A bulk donor with Rashba coupling, in an in-plane Zeeman field

In effective atomic units, H = ½p² + (σ_xp_y − σ_yp_x) − 0.2σ_x − 1/r, with Pauli matrices σ. Enclose E, the lowest level with even parity under x → −x combined with σ_x and even parity in z, in the 3D continuum.

Bounds are rounded outwards (lower ones down, upper ones up), and each ε up to which W ≥ 0 is proved is rounded down. Gaps and percentages come from the printed numbers.

Without the attraction, H₀ has the lowest band ½p² − √((p_y − 0.2)² + p_x²). At its minimum the spin lies along the field, and the energy is E₀ = −1²/2 − 0.2 = −0.7. Below, a label (m, spin) stands for its normalized projection on the mirror sector, so that m = 0 with ↑ has the spinor (|↑⟩ + |↓⟩)/√2.

Absorbing the coupling into a matrix gauge field costs at most (1 + 1)/2, so the diamagnetic inequality gives E ≥ −0.5 − 1 − 0.2 = −1.7. Giving 0.245p² to the attraction puts its lowest level in this sector, n = 1, at −0.5/0.49. Then the band of H₀ − 0.245p² starts at −1²/1.02 − 0.2 = −301/255. Together, E ≥ −2.2009. From above, the trial function e^(−λr) with nℓ, m, spin = 1s, 0, ↑ has ⟨H⟩ = 0.5λ² − λ − 0.2, and λ = 1 gives E ≤ −0.7.

To prove E ≥ ε, show that H − ε has no negative eigenvalue. For a share t of the kinetic energy, write H − ε = [t(p² + λ²)/2 − 1/r] + W. The bracket is diagonal in the Sturmians, which are Coulomb functions with the common exponent λ and ⟨1/r⟩ = 1. Its entries are tλn − 1, with n = radial nodes + ℓ + 1, so only the first few are negative. If W ≥ 0, then W ≥ WP(PWP)⁻¹PW for any projector P (Aronszajn), and with P on a few Sturmians that leaves a finite matrix. For one function φ, with w = ⟨s, Wφ⟩ on each Sturmian s, the determinant changes sign, so that one negative eigenvalue is lifted, if ⟨φ, Wφ⟩ + Σw²/(tλn − 1) < 0. Sturmians left out of a table have w = 0.

Take t = 0.39, λ = 1.8 and ε = −1.69. Then the band of H₀ − 0.195p² starts at −1²/1.22 − 0.2 = −311/305. That is at least ε + tλ²/2 = −1.0582, so W ≥ 0. For the single Sturmian φ with nℓ, m, spin = 1s, 0, ↑,
  Wφ = [1.098/r + 0.07 + (σ_xp_y − σ_yp_x) − 0.2σ_x]φ.
The table has each operator's element between s and φ at λ = 1. By scaling, w is their sum with the weights 0.07/1.8 ≈ 0.038889, 1 and −0.2/1.8 ≈ −0.11111, plus 1.098 for s = φ.
s (nℓ, m, spin) | overlap | σ_xp_y − σ_yp_x | σ_x | w | tλn − 1 | w²/(tλn − 1)
1s, 0, ↑ | 1 | 0 | 1 | 1.026 | −0.298 | −3.532
2s, 0, ↑ | −√2/2 | 0 | −√2/2 | 0.05107 | 0.404 | 0.0065
2p, 1, ↓ | 0 | −1 | 0 | −1.000 | 0.404 | 2.475
The last column and ⟨φ, Wφ⟩ = 1.026 add up to −0.025 < 0. That lifts the bracket's only negative entry, so E ≥ −1.69.

A mixture φ = Σ c·s does better, at t = 0.44, λ = 1.3 and ε = −1.485. Then the band of H₀ − 0.22p² starts at −1²/1.12 − 0.2 = −153/140. That covers ε + tλ²/2 = −1.1132. With ⟨X⟩ for ⟨s, Xφ⟩ at λ = 1.3,
  w = ⟨s, Wφ⟩ = 0.728·n·c + 0.64⟨1⟩ + ⟨σ_xp_y − σ_yp_x⟩ − 0.2⟨σ_x⟩.
s (nℓ, m, spin) | c | ⟨1⟩ | ⟨σ_xp_y − σ_yp_x⟩ | ⟨σ_x⟩ | w | tλn − 1 | w²/(tλn − 1)
1s, 0, ↑ | 20 | 14.30 | −7.000 | 14.30 | 13.85 | −0.428 | −448.2
2s, 0, ↑ | 2 | −7.8016 | 0 | −7.8016 | −0.5207 | 0.144 | 1.9
2p, 1, ↑ | 1 | 1.5385 | 0 | 10.769 | 0.2868 | 0.144 | 0.57
2p, 1, ↓ | 7 | 10.77 | −20.00 | 1.538 | −3.223 | 0.144 | 72.14
3s, 0, ↑ | 0 | −1.884 | 4.041 | −1.884 | 3.212 | 0.716 | 14.41
3p, 1, ↑ | 0 | −0.7692 | 0 | −5.385 | 0.5847 | 0.716 | 0.48
3p, 1, ↓ | 0 | −5.385 | −2.828 | −0.7692 | −6.121 | 0.716 | 52.33
3d, 2, ↓ | 0 | 0 | −2.000 | 0 | −2.000 | 0.716 | 5.587
3d, 0, ↑ | 0 | 0 | −5.715 | 0 | −5.715 | 0.716 | 45.62
Here Σ cw = 253.7 and the last column sums to −255.2. Their total is negative, so E ≥ −1.485.

Now P takes all Sturmians with n ≤ N. The upper bound is Rayleigh–Ritz's in the same shells, with its own λ, and both are checked in interval arithmetic.
N | functions | λ | t | lower | upper | gap/binding | seconds, given λ
1 | 1 | 1.7 | 0.42 | −1.67 | −0.70 | 1.5 | 0.009
2 | 4 | 1.6 | 0.36 | −1.451 | −1.269 | 0.27 | 0.009
3 | 10 | 1.6 | 0.337 | −1.389 | −1.344 | 0.067 | 0.01
5 | 35 | 1.6 | 0.33 | −1.36916 | −1.36767 | 0.0022 | 0.01
7 | 84 | 1.6 | 0.329 | −1.368545 | −1.368501 | 6.6e-5 | 0.03
10 | 220 | 1.6 | 0.32 | −1.36852751 | −1.36852731 | 3.0e-7 | 0.07
The binding energy obeys 0.66852731 ≤ E₀ − E ≤ 0.66852751, and relative gaps use its lower end. The earlier lower bounds fall short of the best upper one by 50% (diamagnetic inequality), 125% (shared kinetic energy), 48% (one-function projection) and 17% (mixture).

Perturbation theory from −1/2 adds −0.2 at first order, and −1 (ℓ = 1) at second order. Its total, −1.700, is below the best lower bound by 50% of the binding energy.

Keeping only the lowest angular momenta, at N = 7 and the same λ, with t searched afresh:
max ℓ | its weight in ψ at N = 10 (uncertified) | lower | upper
0 | 0.5958 | −1.66 | −0.69
1 | 0.3405 | −1.443 | −1.298
2 | 0.0515 | −1.385 | −1.353
3 | 0.0103 | −1.3708 | −1.3662
4 | 0.0016 | −1.36890 | −1.36809

At N = 7 and λ = 1.6, a small t leaves more Sturmians with tλn < 1, and a large t makes W ≥ 0 fail sooner:
t | 1/(tλ) | W ≥ 0 is proved up to ε = | lower
0.03 | 20.8 | −0.7539 | none found
0.08 | 7.81 | −0.8459 | −2.6
0.2 | 3.13 | −1.0810 | −1.368609
0.329 | 1.90 | −1.3663 | −1.368545
0.65 | 0.962 | −2.4606 | −2.47

The best Ritz function's moments (uncertified), with the first trial's in brackets, are ⟨1/r⟩ ≈ 1.20 (1.00), ⟨r⟩ ≈ 1.22 (1.50), ⟨σ_xp_y − σ_yp_x⟩ ≈ −1.22 (0) and ⟨σ_x⟩ ≈ 0.799 (1.00).

Other levels, bounded the same way:
sector | level | lower | upper | level − E ≥ | ≤
odd mirror parity, even in z | 1 | −1.13779 | −1.13778 | 0.23073 | 0.23075
even mirror parity, odd in z | 1 | −0.86215 | −0.86180 | 0.50637 | 0.50673

Varying the Zeeman field:
Zeeman field | E₀ | binding at least | at most
0 | −0.5 | 0.72324 | 0.72329
0.1 | −0.6 | 0.69169 | 0.69174
0.2 | −0.7 | 0.66852 | 0.66853
0.4 | −0.9 | 0.63648 | 0.63654
0.8 | −1.3 | 0.60001 | 0.60002